Certifying the spin gap of a complete bipartite graph of 2 and 5 sites in the Hubbard model

The seven sites have one orbital each, and the 10 bonds are 2–3, 1–3, 1–4, 1–5, 1–6, 1–7, 2–4, 2–5, 2–6 and 2–7. The Hamiltonian is H = −t Σ hᵢⱼ + U Σ nᵢ↑nᵢ↓, where hᵢⱼ = Σσ (c†ᵢσ cⱼσ + h.c.) hops along a bond. Here t = 1 and U = 4, so energies are in units of t.

For four electrons in this finite lattice model, E(S) is the lowest energy with total spin S. Which spin lies lowest, and by how much?

Bounds are rounded outwards (lower ones down, upper ones up). Gaps and percentages come from the rounded numbers.

The one-electron levels are ±3.162 and 0 (five times), so four free electrons leave an open shell, with two in the five orbitals at 0.

S | multiplets | free electrons | E(S) ≤ (numerical eigenvector)
0 | 196 | −6.32 | −5.459
1 | 210 | −6.32 | −5.393
2 | 35 | −3.16 | −3.162

The trial states suggest Δ = E(1) − E(0) ≈ 0.066, but a positive lower bound on Δ needs a lower bound on E(1) above −5.459. We minimize ⟨H⟩ over moments for which ⟨A†B⟩ is a positive semidefinite matrix, and verify the dual solution in interval arithmetic. The sector enters as ⟨A†Z⟩ = 0 for Z = Σnᵢ − 4 and the total Sᶻ − S and S⁺, which annihilate a multiplet's top state. Operators that lead to an impossible sector are set to annihilate the state. Moments are averaged over the 240 permutations of the sites that preserve H. Rung 0 draws A and B from 1, cᵢσ, nᵢ, nᵢ↑nᵢ↓, cᵢ↑cᵢ↓ and the spins Sᵢ, and each later rung adds a family, all together with adjoints, spin-rotated images and i ↔ j.

rung | added | moments | seconds | E(0) ≥ | E(1) ≥ | Δ ≥ | Δ ≤
0 | – | 23 and 39 | 0.07 | −6.325 | −6.325 | −0.866 | 0.932
1 | nᵢ↓cᵢ↑ on the 7 sites | 30 and 53 | 0.08 | −5.873 | −5.518 | −0.059 | 0.480
2 | Sᶻᵢcⱼ↑ + S⁻ᵢcⱼ↓ on the 10 bonds | 47 and 89 | 0.1 | −5.595 | −5.482 | −0.023 | 0.202
3 | Sᶻᵢcₖ↑ + S⁻ᵢcₖ↓ on the 11 pairs i, k two bonds apart | 59 and 120 | 0.2 | −5.493 | −5.410 | 0.049 | 0.100
4 | nᵢcⱼ↑ on the 10 bonds | 80 and 164 | 0.4 | −5.473 | −5.404 | 0.055 | 0.080
5 | c†ⱼ↓cᵢ↑cᵢ↓ on the 10 bonds | 104 and 211 | 0.6 | −5.464 | −5.397 | 0.062 | 0.071
6 | c†ᵢσ cⱼσ′ and cᵢσ cⱼσ′ on the 10 bonds | 107 and 221 | 0.8 | −5.463 | −5.395 | 0.064 | 0.070

Rung 3 is the first to prove Δ > 0, and the last bracket is 9.1% as wide as the expected gap. For the other spins, a certified diagonalization gives E(2) ≥ −3.163. So the ground state is a singlet, and these bounds put every other spin at least 0.064 higher. Here the sectors are small enough for verified Cholesky factorizations of H − E. With the numerical eigenvectors they give −5.4599 ≤ E(0) ≤ −5.4598 and −5.3938 ≤ E(1) ≤ −5.3937, so 0.0660 ≤ Δ ≤ 0.0662. The differences of each rung's two lower bounds, 0.355, 0.113, 0.083, 0.069, 0.067 and 0.068 from rung 1 on, are only estimates. At rung 6, a rotation-invariant mixture with only ⟨S²⟩ ≥ 2 has 107 moments and gives E(1) ≥ −5.409, a loss of 0.014. Keeping Sᶻ = 1 but dropping the condition on S⁺ gives −5.396, a loss of 0.001.

Some uncertified moments at rung 6, beside the symmetry-averaged trial states', are:

moment | S = 0, optimum | S = 0, trial | S = 1, optimum | S = 1, trial
⟨Sᶻ₁⟩ | 0.000 | 0.000 | −0.009 | −0.010
⟨Sᶻ₃⟩ | 0.000 | 0.000 | 0.204 | 0.204
⟨h₁₃⟩ | 0.595 | 0.595 | 0.593 | 0.593
electrons per orbital at −3.162 | 1.884 | 1.884 | 1.883 | 1.884
electrons per orbital at 0.000 | 0.422 | 0.423 | 0.422 | 0.421
electrons per orbital at 3.162 | 0.004 | 0.003 | 0.009 | 0.009

For other values of U the first rungs give these lower bounds on Δ.

U | E(0) ≤ | E(1) ≤ | difference | rung 1 | rung 2 | rung 3 | rung 4 | rung 5 | rung 6
−8 | −18.543 | −12.599 | 5.944 | 5.650 | 5.690 | 5.776 | 5.814 | 5.879 | 5.929
−2 | −8.896 | −7.553 | 1.343 | 1.281 | 1.295 | 1.325 | 1.330 | 1.340 | 1.342
1 | −6.006 | −5.994 | 0.012 | −0.007 | −0.003 | 0.009 | 0.010 | 0.011 | 0.011
2 | −5.773 | −5.740 | 0.033 | −0.021 | −0.008 | 0.026 | 0.028 | 0.032 | 0.032
8 | −5.128 | −5.034 | 0.094 | −0.118 | −0.044 | 0.063 | 0.076 | 0.085 | 0.089
16 | −4.859 | −4.755 | 0.104 | −0.173 | −0.058 | 0.061 | 0.080 | 0.088 | 0.093